The saturation field of a spin-1 Heisenberg strip with two sites and five squares per cell

Each cell n ∈ ℤ has spins aₙ and bₙ of length 1 (ħ = 1), and

H = H₀ − h Sᶻ_total, with H₀ = Σₙ [aₙ·bₙ + aₙ·aₙ₊₁ + bₙ·bₙ₊₁ + bₙ·aₙ₊₂].

Bracket h_sat, the least h at which the polarized state is a ground state.

Upper bounds are rounded up, after adding a tiny safety margin.

The polarized state has ⟨H₀⟩ = 4 per cell. A magnon (one spin lowered by a step) of momentum k costs an eigenvalue of h + T, where the Hermitian matrix T has

T_aa = −4 + 2 cos k, T_bb = −4 + 2 cos k, T_ab = 1 + e^(−2ik).

With u = cos k, det(h + T) = (h − 4)(h + 4u − 4). This is h(h − 4) at k = 0 and (h − 8)(h − 4) at k = π. Over all k, the largest root in h occurs at k = π. Below it a magnon lowers the energy, so h_sat ≥ h₁ = 8, where det(h + T) = 16(u + 1).

For each spin let ν = s − Sᶻ and β = S⁺/√(2s). Then, summing the quadratic form over sites, H = const + β†(h + T)β + V, with

V = Σₙ [ν(aₙ)ν(bₙ) + ν(aₙ)ν(aₙ₊₁) + ν(bₙ)ν(bₙ₊₁) + ν(bₙ)ν(aₙ₊₂) + (h − 4) ν(aₙ)(ν(aₙ) − 1)/2 + (h − 4) ν(bₙ)(ν(bₙ) − 1)/2].

At h = 8, with |A|² = A†A, β†(h + T)β = Σₙ [(1/2) |a⁺ₙ + b⁺ₙ|² + (1/2) |a⁺ₙ + a⁺ₙ₊₁|² + (1/2) |b⁺ₙ + b⁺ₙ₊₁|² + (1/2) |b⁺ₙ + a⁺ₙ₊₂|²]. Every part is nonnegative at h₁, so h_sat = h₁ exactly.

For comparison, H is the sum of the translates of

K = a₂·b₂ + a₂·a₃ + b₁·b₂ + b₁·a₃ − h[(1/2) (aᶻ₂ + aᶻ₃ + bᶻ₁ + bᶻ₂)],

whose polarized state lies below all its states with 1, 2, 3 and 4 magnons beyond h ≈ 8.00000, 7.000, 6.000 and 5.000 respectively (no larger number needs more than the highest of these), so h_sat ≤ 8.00001.

With coupling g on bₙ·aₙ₊₂, the cluster b₁…a₄ confirms each h₁ as h_sat to 0.00001:

g | h₁ | reached at
−1 | 2 + 2√2 ≈ 4.8284 | k ≈ 0.750π
0.25 | 6.5 | k = π
0.5 | 7 | k = π
1.5 | 9 | k = π
2 | 10 | k = π
3 | 12 | k = π